Moment hierarchy for the spin-1/2 Heisenberg model on the J₁–J₂ honeycomb lattice, J = (1, −1)

Spins 1/2 sit on the infinite J₁–J₂ honeycomb lattice. Its 2D cell has two sites (A1, A2), and A2(−1,0) is A2 shifted by (−1,0) cells. Each cell's nine bonds form two symmetry classes:
class 1, J₁ = 1: A1–A2, A1–A2(−1,0), A1–A2(0,−1) (first neighbours, making a connected net)
class 2, J₂ = −1: A1–A1(1,0), A1–A1(0,1), A1–A1(1,−1), A2–A2(1,0), A2–A2(0,1), A2–A2(1,−1) (second neighbours, making separate nets)
H = Σ J Sᵢ·Sⱼ counts each bond once, with ħ = 1. Bound the ground-state energy per site, e.

Bounds and proved ranges are rounded outwards (lower ends down, upper ends up), and a tiny safety margin can shift even round values. Gaps and percentages come from the printed numbers.

Let c₁, c₂ be the means of ⟨S·S⟩ over each class. Then e = 1.5 c₁ − 3c₂. Adding angular momenta shows −c₂ ≥ −1/4 on a bond and 3c₁ ≥ −5/4 on a three-arm star (A1, A2, A2(−1,0), A2(0,−1)). Multiplying by 3 and 0.5 and summing gives e ≥ −1.3750.

Any state bounds e from above. These repeat a unit along the given cell vectors, perhaps with commuting or disjoint gates on top, so that interval arithmetic can evaluate them on the infinite lattice.
optimized unit | repeated by | e ≤
two unentangled spins | (1,0) (0,1) | −1.125 + 10⁻⁶
two spins with 9 commuting gates exp(−iθSᶻSᶻ), one a bond, in local axes | (1,0) (0,1) | −1.1850
one 16-site cluster | (3,−2) (1,2) | −1.1741
one 16-site cluster joined by three 4-site gates | (3,−2) (1,2) | −1.1920

The matrix ⟨P†Q⟩ over any list of operators is positive semidefinite in every state. A ground state averaged over symmetries keeps its energy, so entries can be equated under translations and 12 point operations, and many vanish or coincide by spin symmetries and time reversal. Optimizing over the remaining entries, or moments, is a semidefinite program, whose dual certificate is verified in interval arithmetic. The list is centred on A1, with 1 included, and reach is the sum of an operator's sites' distances from the centre, in bonds. For example, with A1, A2, A1(1,0) as sites 0 to 2, the matrix's real part, summed over components, includes
P \ Q | S₀ | S₁ | S₂ | iS₀×S₁ | iS₀×S₂
S₀ | 3/4 | c₁ | c₂ | −c₁ | −c₂
S₁ | c₁ | 3/4 | c₁ | c₁ | 0
S₂ | c₂ | c₁ | 3/4 | 0 | c₂
iS₀×S₁ | −c₁ | c₁ | 0 | 3/8 − (1/2)c₁ | (1/2)c₁
iS₀×S₂ | −c₂ | 0 | c₂ | (1/2)c₁ | 3/8 − (1/2)c₂

rung | operators added (how many) | moments | e ≥ | relative gap to −1.1920 | uncertified c₁, c₂ | seconds
1 | Sᵢ to reach 1 (10) | 6 | −3.3751 | 183% | −0.75, 0.75 | <0.1
2 | Sᵢ to reach 3 (64) | 36 | −3.3751 | 183% | −0.75, 0.75 | <0.1
3 | Sᵢ·Sⱼ on bonds to reach 4 (102) | 190 | −1.3133 | 10% | −0.39, 0.24 | 0.2
4 | Sᵢ×Sⱼ on bonds to reach 3 (66) | 362 | −1.2383 | 3.9% | −0.35, 0.24 | 0.3
5 | rank-2 SᵢSⱼ on bonds to reach 3 (66) | 362 | −1.2383 | 3.9% | −0.35, 0.24 | 0.4
6 | products of spins two steps apart to reach 2 (126) | 897 | −1.2216 | 2.5% | −0.34, 0.24 | 1
7 | three-spin products to reach 2 (144) | 1172 | −1.2181 | 2.2% | −0.34, 0.24 | 3
8 | Sᵢ to reach 5 (166); Sᵢ·Sⱼ on bonds to reach 7 (342); Sᵢ×Sⱼ on bonds to reach 4 (102); rank-2 SᵢSⱼ on bonds to reach 7 (342); products of spins two steps apart to reach 3 (342) | 6916 | −1.2128 | 1.7% | −0.33, 0.24 | 180
Rank 2 is the symmetric traceless part of the tensor product, and pairs two steps apart get all three products. Three-spin products live on connected triples, as Sᵢ(Sⱼ·Sₖ) and Sᵢ·(Sⱼ×Sₖ). The levels of a bond require −c₂ ≥ −0.25, but rungs 1 and 2 have −0.75 and −0.75. Rung 3 has −0.24.

Starting from rung 7's −1.2181, each group of operators is either dropped or extended by one shell, and the extensions' gains were used to choose rung 8:
operators | e ≥ if dropped | next reach (how many) | moments | e ≥ if extended
Sᵢ | −1.2259 | 4 (109) | 1799 | −1.2156
Sᵢ·Sⱼ on bonds | −1.2184 | 5 (177) | 1462 | −1.2179
Sᵢ×Sⱼ on bonds | −1.2218 | 4 (102) | 1471 | −1.2177
rank-2 SᵢSⱼ on bonds | −1.2181 | 4 (102) | 1471 | −1.2181
products of spins two steps apart | −1.2249 | 3 (342) | 2166 | −1.2167
three-spin products | −1.2216 | not run | – | –
Dropping Sᵢ costs most, 0.0078 or 30% of that rung's gap. Of the extensions that were run, that of Sᵢ gains most, 0.0025 or 9.6% of that rung's gap. Adding Sᵢ·Sⱼ on bonds gained 2.0618 at first, but only 0.0003 of that is lost by dropping them now.

Rung 8 raises the −1.3750 worked out above to −1.2128, with a separate certificate that isn't printed. So −1.2128 ≤ e ≤ −1.1920, which is 0.0670 to 0.0878 below the unentangled state's −1.125. Quantum Monte Carlo on 968 sites at temperature 1/40 gives an uncertified −1.2026 ± 0.0001, 49% of the way from the lower bound to the upper. Minimizing and maximizing a mean under rung 7 and e ≤ −1.1920 bounds it too.
symmetry-averaged mean | rung 8, uncertified | best trial state | proved range
c₁ | −0.334 | −0.321 | −0.363 to −0.297
c₂ | 0.237 | 0.237 | ≥ 0.216
S·S on A1–A2(1,−1) (2 steps) | −0.254 | not run | −0.298 to −0.204
S·S on A1–A2(1,0) (2 steps) | −0.242 | not run | −0.279 to −0.196
S·S on A1–A2(2,−1) (3 steps) | −0.230 | not run | −0.282 to −0.160
S·S on A1–A2(1,1) (3 steps) | −0.228 | not run | −0.301 to −0.137
S·S on A1–A2(−2,−2) (4 steps) | −0.225 | not run | not run

At other values of J₂, rung 7 and a state with commuting gates, its repeating unit and angles chosen afresh for each row, give these bounds, beside the rung's uncertified means:
J₂ | e ≥ | e ≤ | relative gap | c₁ | c₂ | S·S on A1–A2(1,−1)
−1.75 | −1.7611 | −1.7284 | 1.9% | −0.32 | 0.24 | −0.27
−1.5 | −1.5786 | −1.5458 | 2.1% | −0.32 | 0.24 | −0.26
−1.25 | −1.3974 | −1.3645 | 2.4% | −0.33 | 0.24 | −0.26
−0.75 | −1.0416 | −1.0084 | 3.3% | −0.35 | 0.23 | −0.25
−0.5 | −0.8698 | −0.8361 | 4.0% | −0.36 | 0.22 | −0.24
0 | −0.5604 | −0.5191 | 8.0% | −0.37 | 0.18 | −0.16